Boundary terms in a cluster bound for the extended Hubbard model on a chain with four-rings, pentagons and four sites per cell at n = 1

Spin-½ electrons move on an infinite one-dimensional lattice with sites A, B, C and D in each cell. Each cell's bonds, with the far end's cell offset in brackets, are of five types:
  α: A–B
  β: A–C, B–D
  γ: C–D
  δ: A–D(1), C–B(1)
  ζ: D–C(1)
Coordination numbers are 3 for A and B, and 4 for C and D.

  H = Σ_bonds [−t T_ij + V q_i q_j] + Σ_sites (U/2) q_i²,

with T_ij = Σ_σ (c†_iσ c_jσ + h.c.) and q_i = n_i − 1. Here t = 1, V = 1 and U = 8. There is n = 1 electron per site, and e is the ground-state energy per site.

Take the cluster A0 B0 D0 C1 D1, with sites numbered 1 to 5 in that order. Sites are named by position, so B1 is site B of cell 1. Which equalities between the means of equivalent operators raise its lower bound on e most, starting from equal weights?

Bounds are rounded outwards (lower ones down, upper ones up). Gaps and percentages come from the printed numbers.

Averaging a ground state over the lattice's symmetries keeps its energy and gives equivalent terms equal means. The equivalent sites are A ~ B and C ~ D. So if a cluster operator h has the same total coefficient, for each type of term, as one cell of H − μ Σ q_i, then 4e = ⟨h⟩, which is at least the lowest level λ of h over all sectors of particle number and Sᶻ. Each bound has its own best μ, and a cluster's means refer to a mixture of the lowest states of h with the right density. The cluster has the bonds α 12, β 23, γ 45, δ 15, ζ 34. Equal weights give
  h = −(T_12 + T_34 + T_45) − 2(T_15 + T_23) + 4(q_1² + q_2²) + (8/3)(q_3² + q_4² + q_5²) + (q_1 q_2 + q_3 q_4 + q_4 q_5) + 2(q_1 q_5 + q_2 q_3) − μ[(q_1 + q_2) + (2/3)(q_3 + q_4 + q_5)],
and e ≥ −1.2887 at μ ≈ 0.03. The largest sector has 100 states. Some of the means that should agree are (uncertified)
  q_3² 0.272, q_4² 0.080, q_5² 0.272;
  q_3 0.009, q_4 −0.018, q_5 0.009.

Upper bounds come from trial states. Uncorrelated sites, filled at random so as to minimize just the on-site terms, have energy 0. A Hartree–Fock state in a tripled cell (local spins up to 0.45, hardly any net spin) gives e ≤ −0.4250. Matrix-product states of bond dimension 16, 40 and 100 give e ≤ −0.4527, −0.4846 and −0.4975. A gap is the distance from a lower bound to −0.4975, relative to the energy 0.4975 gained over the uncorrelated sites.

If operators F and G are equivalent in the lattice, a multiple of F − G may be added to h, and the best one forces ⟨F⟩ = ⟨G⟩. We write X_ij = Σ_σ (c†_iσ c_jσ + h.c.)(n_i,−σ − ½). For the five types of operator whose means disagree most, among simple ones on up to three orbitals, imposing just the most violated relation gives
  q_3² − q_4², with mean 0.192: e ≥ −1.2150;
  X_54 − X_45, with mean 0.045: e ≥ −1.2879;
  X_34 − X_43, with mean 0.045: e ≥ −1.2879;
  q_3 − q_4, with mean 0.027: e ≥ −1.2879;
  q_5 q_4² − q_4 q_5², with mean 0.018: e ≥ −1.2877.
Each step below makes such trials and keeps the best, reoptimizing all coefficients. An arrow is a translation, and ~ another symmetry.
step | F | G | their sites | ⟨F⟩, ⟨G⟩ before | both after | lower bound | its rise as a share of the starting gap
1 | q_3² | q_4² | D0 ~ C1 | 0.272, 0.080 | 0.194 | −1.2150 | 9.3%
2 | q_5² | q_4² | D1 ~ C1 | 0.317, 0.194 | 0.245 | −1.1932 | 2.8%
3 | q_5 | q_4 | D1 ~ C1 | 0.020, −0.042 | −0.003 | −1.1911 | 0.3%
4 | q_3 | q_5 | D0 → D1 | 0.017, −0.003 | 0.005 | −1.1907 | 0.1%

Every step only shifts weight between terms that h already had. Rounded to three decimals, the final certificate, at μ = −0.555, adds to h
  1.408(q_3² − q_4²) + 1.409(q_5² − q_4²) + 0.332(q_5 − q_4) + 0.166(q_3 − q_5).
With 0, 1, 2, … electrons the lowest levels are about 20.78, 11.63, 3.54, −1.28, −4.763, −4.762, −4.762, −0.03, 5.93, 15.08, 25.22. The proved minimum gives e ≥ −4.7627/4 ≥ −1.1907.

Optimizing the weights of H's terms imposes 6 relations and gives −1.1907. Whole families add next to nothing to that. The trials were of X_ij and q_i q_j², alone and in combination.

The gap 0.6932 of the best bound splits among the terms of H by the difference of their uncertified means:
term | coefficient per site | mean in the bound | in the best trial state | part of the gap
q_i² on A and B | 2 | 0.210 | 0.100 | −0.220
q_i² on C and D | 2 | 0.244 | 0.117 | −0.254
T_ij on α bonds | −0.25 | 0.243 | 0.485 | −0.061
q_i q_j on α bonds | 0.25 | −0.016 | −0.028 | −0.003
T_ij on β bonds | −0.5 | 1.487 | 0.556 | 0.466
q_i q_j on β bonds | 0.5 | −0.177 | −0.031 | 0.073
T_ij on γ bonds | −0.25 | 0.671 | 0.483 | 0.047
q_i q_j on γ bonds | 0.25 | −0.067 | −0.028 | 0.010
T_ij on δ bonds | −0.5 | 1.487 | 0.567 | 0.460
q_i q_j on δ bonds | 0.5 | −0.177 | −0.033 | 0.072
T_ij on ζ bonds | −0.25 | 0.671 | 0.313 | 0.090
q_i q_j on ζ bonds | 0.25 | −0.067 | −0.017 | 0.013

Result: −1.1907 ≤ e ≤ −0.4975, a gap of 139%. The lower bound comes from step 4, as worked above. The best mean-field energy found, −0.4250, is too high by 0.0725 to 0.7657.